A particle in a polyiamond of 44 triangles

·· ·· ▼A ▲B ▼C ▲D ▼E ▲F ·· ··
·· ·· ▲G ▼H ▲I ▼J ▲K ·· ▲L ··
·· ▲M ▼N ▲O ▼P ▲Q ▼R ▲S ▼T ··
▲U ▼V ▲W ▼X ▲Y ▼Z ▲a ▼b ▲c ▼d
▼e ·· ▼f ▲g ▼h ▲i ▼j ▲k ▼l ▲m
·· ·· ·· ▼n ·· ▼o ▲p ▼q ▲r ··

These equilateral triangles of side 1 are joined along their common edges. Bound the lowest eigenvalue λ₁ of the continuum −∇² with hard walls. Then enclose the next levels.

Bounds are rounded outwards (lower ones down, upper ones up), and the tabulated levels μ are rounded down. Gaps and ratios come from the printed bounds.

The area is 11√3, so Faber–Krahn gives λ₁ ≥ 0.9535. Along the three lattice directions, chord lengths ℓ are at most (5, 5, 5) in X; (6, 5, 4) in P, Z and a; (5, 5, 4) in N, O, Y and b. Each chord costs at least π²/ℓ², |∇ψ|² is 2/3 of the three squared derivatives' sum, and no triangle, listed or not, has a smaller Σ1/ℓ² than the first, so λ₁ ≥ (2π²/3)(1/25 + 1/25 + 1/25) ≥ 0.7895.

Crouzeix–Raviart functions are linear on each triangle and match only at edge midpoints. Their lowest level μ obeys μu = 16u − 4s, where s sums u over the other edges of an edge's two triangles. By Collatz–Wielandt, the largest s/u for any positive u on the 53 inner edges bounds μ from below:

edge | u | s | s/u ≤
AB | 12 | 16 + 28 = 44 | 3.667
BC | 16 | 12 + 28 + 17 = 57 | 3.563
BH | 28 | 12 + 16 + 29 + 47 = 104 | 3.715
CD | 17 | 16 + 14 + 31 = 61 | 3.589
DE | 14 | 17 + 31 + 4 = 52 | 3.715
DJ | 31 | 17 + 14 + 49 + 34 = 114 | 3.678
EF | 4 | 14 | 3.500
GH | 29 | 28 + 32 + 47 = 107 | 3.690
GN | 32 | 29 + 31 + 58 = 118 | 3.688
HI | 47 | 28 + 29 + 49 + 69 = 175 | 3.724
IJ | 49 | 31 + 47 + 69 + 34 = 181 | 3.694
IP | 69 | 47 + 49 + 77 + 84 = 257 | 3.725
JK | 34 | 31 + 49 + 45 = 125 | 3.677
KR | 45 | 34 + 75 + 58 = 167 | 3.712
LT | 10 | 35 | 3.500
MN | 31 | 32 + 24 + 58 = 114 | 3.678
MV | 24 | 31 + 18 + 38 = 87 | 3.625
NO | 58 | 32 + 31 + 77 + 75 = 215 | 3.707
OP | 77 | 69 + 58 + 75 + 84 = 286 | 3.715
OX | 75 | 58 + 77 + 62 + 82 = 279 | 3.720
PQ | 84 | 69 + 77 + 75 + 92 = 313 | 3.727
QR | 75 | 45 + 84 + 92 + 58 = 279 | 3.720
QZ | 92 | 84 + 75 + 92 + 91 = 342 | 3.718
RS | 58 | 45 + 75 + 35 + 60 = 215 | 3.707
ST | 35 | 10 + 58 + 60 = 128 | 3.658
Sb | 60 | 58 + 35 + 76 + 54 = 223 | 3.717
UV | 18 | 24 + 5 + 38 = 67 | 3.723
Ue | 5 | 18 | 3.600
VW | 38 | 24 + 18 + 62 + 35 = 139 | 3.658
WX | 62 | 75 + 38 + 35 + 82 = 230 | 3.710
Wf | 35 | 38 + 62 + 29 = 129 | 3.686
XY | 82 | 75 + 62 + 92 + 77 = 306 | 3.732
YZ | 92 | 92 + 82 + 77 + 91 = 342 | 3.718
Yh | 77 | 82 + 92 + 51 + 62 = 287 | 3.728
Za | 91 | 92 + 92 + 76 + 78 = 338 | 3.715
ab | 76 | 60 + 91 + 78 + 54 = 283 | 3.724
aj | 78 | 91 + 76 + 64 + 59 = 290 | 3.718
bc | 54 | 60 + 76 + 25 + 39 = 200 | 3.704
cd | 25 | 54 + 39 = 93 | 3.720
cl | 39 | 54 + 25 + 42 + 22 = 143 | 3.667
fg | 29 | 35 + 51 + 22 = 108 | 3.725
gh | 51 | 77 + 29 + 22 + 62 = 190 | 3.726
gn | 22 | 29 + 51 = 80 | 3.637
hi | 62 | 77 + 51 + 64 + 39 = 231 | 3.726
ij | 64 | 78 + 62 + 39 + 59 = 238 | 3.719
io | 39 | 62 + 64 + 16 = 142 | 3.642
jk | 59 | 78 + 64 + 42 + 36 = 220 | 3.729
kl | 42 | 39 + 59 + 36 + 22 = 156 | 3.715
kq | 36 | 59 + 42 + 18 + 15 = 134 | 3.723
lm | 22 | 39 + 42 = 81 | 3.682
op | 16 | 39 + 18 = 57 | 3.563
pq | 18 | 36 + 16 + 15 = 67 | 3.723
qr | 15 | 36 + 18 = 54 | 3.600

So μ ≥ 16 − 4×153/41 = 44/41, from XY. Liu's bound 1/λ₁ ≤ 1/μ + (0.1893h)² allows for what such functions miss on triangles of side h. With h = 1 it gives λ₁ ≥ 1.033. From above, take a continuous piecewise linear ψ with these values on the lattice with h = 1/2, where dots lie on the wall:

         ·   ·   ·   ·   ·   ·   ·
           ·   1   3   3   1   0   ·
             ·   5   6   5   ·   ·   ·
           ·   6  10  10   7   ·   ·   ·
         ·   7  12  14  13   8   ·   1   ·
       ·   6  13  17  18  15   9   3   ·
     ·   5  11  16  19  19  15   9   ·   ·   ·
   ·   2   7  12  17  19  17  13   7   2   ·
 ·   0   ·   7  12  15  16  14  10   5   ·
   ·   ·   ·   5   8  10  11   9   6   2   ·
     ·       ·   2   ·   6   7   5   ·   ·   ·
               ·   ·   ·   3   3   1   ·
                 ·       ·   ·   ·   ·   ·

With Σψ² = 6494 and Σψψ′ = 17802 over neighbouring pairs, λ₁ ≤ 32(19482 − 17802)/(19482 + 17802) ≤ 1.442. On finer meshes, the same two methods give:

h | edges | μ | lower | upper | gap/upper | time
1/2 | 238 | 1.255 | 1.241 | 1.429 | 13% | 30 ms
1/4 | 1004 | 1.299 | 1.295 | 1.368 | 5.3% | 40 ms
1/8 | 4120 | 1.317 | 1.316 | 1.346 | 2.2% | 0.1 s
1/16 | 16688 | 1.3255 | 1.325 | 1.338 | 0.97% | 2.5 s (also bounding λ₂ to λ₉)

The finest mesh also proves λ₂ ≥ ρ = 2.74. For a normalized trial state u of energy Λ < ρ and a field σ with div σ = −Λu, let η² = ∫|σ − ∇u|². Lehmann–Goerisch gives 1/λ₁ ≤ 1/Λ + ρη²/(Λ²(ρ − Λ)).

degree | triangles | η² | lower | upper Λ | gap/upper | time
2 | 176 | 0.0225 | 1.304 | 1.347 | 3.2% | 20 ms
4 | 176 | 0.0059 | 1.323 | 1.335 | 0.90% | 50 ms
2 | 344, graded | 0.0029 | 1.3280 | 1.3337 | 0.43% | 40 ms
4 | 512, graded | 2.75×10⁻⁵ | 1.331164 | 1.3312184 | 0.0041% | 0.1 s

With λ₆ ≥ 6.75 and five trial states of degree 4, the matrix form of the same bound gives:

level | Liu, h = 1/16 | lower | upper | upper over λ₁'s
2 | 2.745 | 2.75576 | 2.75593 | 2.07
3 | 3.605 | 3.62220 | 3.62253 | 2.72
4 | 4.776 | 4.79655 | 4.79713 | 3.60
5 | 5.651 | 5.6782 | 5.6797 | 4.27